Four electrons on a sphere

Four electrons move on a continuous sphere of radius R = 2 bohr. In units of R and ħ²/mR², and with angular momenta l, H = Σ½lᵢ² + ΣV over six pairs, with V = 2/r along the chord r. E is the lowest level of symmetry ³Sᵉ.

Bounds are rounded outwards (lower ones down, upper ones up). Gaps come from the printed numbers.

Shells l = 0, 1, 2, 3, … have energies 0, 1, 3, 6, … This symmetry first occurs in the configuration sp²d, and has 1, 1, 3, 4, 1, 2, 1, … multiplets at kinetic energies 5, 8, 10, 13, 14, 15, 16, … So r ≤ 2 gives E ≥ 5 + 6 × 1 = 11.

In Legendre polynomials 1/r = ΣPₖ and r = 4/3 − (4/5)P₁ − (4/21)P₂ − (4/45)P₃ − … By exchange symmetry and angular momentum J, that state and the first of some other symmetries have these numbers of pairs.
pair | J | ⟨1/r⟩ = ⟨P₀⟩ + ⟨P₁⟩ + … | ⟨r⟩ | ³Sᵉ | ⁵Pᵉ | ⁵Dᵉ | ⁵Fᵉ
sp, antisymmetric | 1 | 1 − 1/3 = 2/3 | 8/5 | 3/2 | 2 | 2 | 2
sp, symmetric | 1 | 1 + 1/3 = 4/3 | 16/15 | 1/2 | 0 | 0 | 0
sd, antisymmetric | 2 | 1 + 0 − 1/5 = 4/5 | 48/35 | 1 | 1 | 1 | 1
p², antisymmetric | 1 | 1 + 0 − 1/5 = 4/5 | 48/35 | 0 | 1 | 1 | 1
p², symmetric | 2 | 1 + 0 + 1/25 = 26/25 | 232/175 | 1 | 0 | 0 | 0
pd, antisymmetric | 1 | 1 − 1/15 + 1/5 − 9/35 = 92/105 | 48/35 | 3/2 | 1/2 | 9/10 | 0
pd, antisymmetric | 2 | 1 + 1/5 − 1/5 − 3/35 = 32/35 | 128/105 | 0 | 3/2 | 1/6 | 2/3
pd, antisymmetric | 3 | 1 − 2/5 + 2/35 − 3/245 = 158/245 | 1208/735 | 0 | 0 | 14/15 | 4/3
pd, symmetric | 1 | 1 + 1/15 + 1/5 + 9/35 = 32/21 | 128/105 | 1/2 | 0 | 0 | 0
For ³Sᵉ, first order is 5 + 2 × (1.0000 + 0.6667 + 0.8000 + 1.0400 + 1.3143 + 0.7619), so E ≤ 16.166. Bazley's V ≥ Π(ΠV⁻¹Π)⁻¹Π, with Π projecting on this configuration, puts 1/⟨r⟩ for ⟨1/r⟩, giving 5 + 2 × (0.9375 + 0.4688 + 0.7292 + 0.7543 + 1.0938 + 0.4102) ≈ 13.788, but the untouched levels start at 8, so only that much is proved.

Projecting V + c on all products under a kinetic cut leaves the others above cut − 6c. For example 1/(V + 1.6) ≈ 0.310 − 0.109P₁ − 0.0541P₂ − 0.0319P₃ − … Against Rayleigh–Ritz there, relative to the Coulomb shift 10.2:
cut | multiplets | c | lower | upper | gap | time
10 | 2 | 0 | 10.000 | 15.810 | 57% | 0.099 s
13 | 5 | 0 | 13.000 | 15.319 | 23% | 0.16 s
19 | 18 | 0.6 | 14.990 | 15.225 | 2.3% | 0.54 s
25 | 37 | 1.6 | 15.039 | 15.197 | 1.5% | 2.5 s
At the last cut c = 0 would give 15.003. Altogether 15.039 ≤ E ≤ 15.197. In the trial state's main configurations, the projected (and trial) state has weight 0.894 (0.861) in sp²d, 0.057 (0.067) in p²d², 0.042 (0.062) in spdf, 0.001 (0.003) in spfg and 0.001 (0.002) in sdf², and its pairs average P₁ ≈ −0.139 (−0.144), P₂ ≈ 0.012 (0.004) and P₃ ≈ −0.049 (−0.051).

The same method encloses those other symmetries' lowest levels.
symmetry | first in | first order | lowest level | against E
⁵Pᵉ | sp²d | 5 + 2 × (1.3333 + 0.8000 + 0.8000 + 0.4381 + 1.3714) ≈ 14.486 | [14.189, 14.209] | 0.830 to 1.008 below
⁵Dᵉ | sp²d | 5 + 2 × (1.3333 + 0.8000 + 0.8000 + 0.7886 + 0.1524 + 0.6019) ≈ 13.952 | [13.775, 13.792] | 1.247 to 1.422 below
⁵Fᵉ | sp²d | 5 + 2 × (1.3333 + 0.8000 + 0.8000 + 0.6095 + 0.8599) ≈ 13.805 | [13.627, 13.640] | 1.399 to 1.570 below